Building the Kantorovich potential of five electrons on 13 sites of a triangular lattice

A finite lattice model has five electrons, at most one per site. Along two unit vectors at 60°, the sites are A (2,0), B (3,0), C (4,0), D (5,0), E (1,1), F (3,1), G (4,1), H (5,1), J (0,2), K (1,2), L (2,2), M (3,2), P (2,3):

    A B C D
   E   F G H
  J K L M
       P

The softened Coulomb pair energy 200/√(r² + 1) is rounded to w = 141, 100, 89, 71, 63, 55, 53, 49, 45, 43 at squared distances r² = 1, 3, 4, 7, 9, 12, 13, 16, 19, 21. The mean occupations are ρ = A 0.2, B 0.5, C 0.6, D 0.2, E 0.3, F 0.6, G 0.5, H 0.1, J 0.6, K 0.2, L 0.3, M 0.6, P 0.3. A plan is a mixture of configurations (lists of occupied sites) with these means, and V is the least mean repulsion of any plan. No quantum state with these occupations has less.

The pair energies are
    B   C   D   E   F   G   H   J   K   L   M   P
A 141  89  63 141 100  71  53  89 100  89  71  63
B     141  89 100 141 100  71  71  89 100  89  71
C         141  71 141 141 100  55  71  89 100  71
D              53 100 141 141  45  55  71  89  63
E                  89  63  49 141 141 100  71  71
F                     141  89  71 100 141 141 100
G                         141  53  71 100 141  89
H                              43  53  71 100  71
J                                 141  89  63  71
K                                     141  89 100
L                                         141 141
M                                             141

Given any potential u on the sites, call a configuration's repulsion minus its sum of u its net energy. If c is the lowest of the 1287 net energies, averaging gives V ≥ c + Σ u_i ρ_i. Start from the potential of ρ less the one unit of charge nearest the site (its own first), rounded: u = A 328, B 397, C 402, D 321, E 329, F 464, G 411, H 293, J 269, K 359, L 417, M 407, P 327. The lowest is ADFKM, with c = 908 − 328 − 321 − 464 − 359 − 407 = −971, so V ≥ −971 + 1882 = 911.

If every lowest configuration has at most k electrons in a set S, but ρ(S) > k, raising u on S by δ gains δ(ρ(S) − k), until a fuller configuration ties. Each step scans many sets for an S with a large gain. It lists the configurations that are lowest, then one that ties with them soonest and its present net energy.
1. S = CJMP has ρ = 2.1 but gets 1 from ADFKM. BDJLM has 2 there, at 847 − 397 − 321 − 269 − 417 − 407 = −964, so δ = 7. Now u = (328, 397, 409, 321, 329, 464, 411, 293, 276, 359, 417, 414, 334), c = −978, V ≥ 918.7.
2. S = EFGJM has ρ = 2.6 but gets 2 from ADFKM, BDJLM. BFGJP has 3 there, at 908 − 397 − 464 − 411 − 276 − 334 = −974, so δ = 4. Now u = (328, 397, 409, 321, 333, 468, 415, 293, 280, 359, 417, 418, 334), c = −986, V ≥ 921.1.
3. S = BCEFGLM has ρ = 3.4 but gets at most 3 from ADFKM, BDJLM, BFGJP. BCJLM has 4 there, at 938 − 397 − 409 − 280 − 417 − 418 = −983, so δ = 3. Now u = (328, 400, 412, 321, 336, 471, 418, 293, 280, 359, 420, 421, 334), c = −995, V ≥ 922.3.
4. S = EJK has ρ = 1.1 but gets 1 from BCJLM, BDELM, BDJLM, BFGJP. CEGKM has 2 there, at 959 − 412 − 336 − 418 − 359 − 421 = −987, so δ = 8. Now u = (328, 400, 412, 321, 344, 471, 418, 293, 288, 367, 420, 421, 334), c = −1003, V ≥ 923.1.
5. S = ACDF has ρ = 1.6 but gets 1 from BCJLM, BDELM, BDJLM, BFGJP, CEGKM. ACGKM has 2 there, at 944 − 328 − 412 − 418 − 367 − 421 = −1002, so δ = 1. Now u = (329, 400, 413, 322, 344, 472, 418, 293, 288, 367, 420, 421, 334), c = −1004, V ≥ 923.7.
6. S = FGHLM has ρ = 2.1 but gets 2 from ACGKM, BCJLM, BDELM, BDFJM, BDJLM, BFGJP, CEFGP, CEFHP, CEGKM. CEFHL has 3 there, at 940 − 413 − 344 − 472 − 293 − 420 = −1002, so δ = 2. Now u = (329, 400, 413, 322, 344, 474, 420, 295, 288, 367, 422, 423, 334), c = −1008, V ≥ 923.9.
7. S = AEJ has ρ = 1.1 but gets 1 from ACGKM, BCJLM, BDELM, BDFJM, BDJLM, BFGJP, CEFGP, CEFHL, CEFHP, CEGKM. ACFJM has 2 there, at 920 − 329 − 413 − 474 − 288 − 423 = −1007, so δ = 1. Now u = (330, 400, 413, 322, 345, 474, 420, 295, 289, 367, 422, 423, 334), c = −1009, V ≥ 924.

The lowest configurations can now be mixed into ρ, and such a plan attains the bound:
probability | configuration | repulsion | sum of u
0.2 | BFGJP | 141 + 100 + 71 + 71 + 141 + 71 + 100 + 53 + 89 + 71 = 908 | 1917
0.1 | ACFJM | 89 + 100 + 89 + 71 + 141 + 55 + 100 + 71 + 141 + 63 = 920 | 1929
0.1 | ACGKM | 89 + 71 + 100 + 71 + 141 + 71 + 100 + 71 + 141 + 89 = 944 | 1953
0.1 | BCJLM | 141 + 71 + 100 + 89 + 55 + 89 + 100 + 89 + 63 + 141 = 938 | 1947
0.1 | BDFJM | 89 + 141 + 71 + 89 + 100 + 45 + 89 + 71 + 141 + 63 = 899 | 1908
0.1 | BDJLM | 89 + 71 + 100 + 89 + 45 + 71 + 89 + 89 + 63 + 141 = 847 | 1856
0.1 | CEFGP | 71 + 141 + 141 + 71 + 89 + 63 + 71 + 141 + 100 + 89 = 977 | 1986
0.1 | CEFHL | 71 + 141 + 100 + 89 + 89 + 49 + 100 + 89 + 141 + 71 = 940 | 1949
0.1 | CEGKM | 71 + 141 + 71 + 100 + 63 + 141 + 71 + 71 + 141 + 89 = 959 | 1968
Hence V = 0.2·908 + 0.1·920 + 0.1·944 + 0.1·938 + 0.1·899 + 0.1·847 + 0.1·977 + 0.1·940 + 0.1·959 = 924, which is 204.02 below the mean field, Σ_{i<j} w_ij ρ_i ρ_j = 1128.02. Relative to that 204.02, the gap was 6.4% initially, 1.4% after step 2, 0.44% after step 4 and 0.049% after step 6.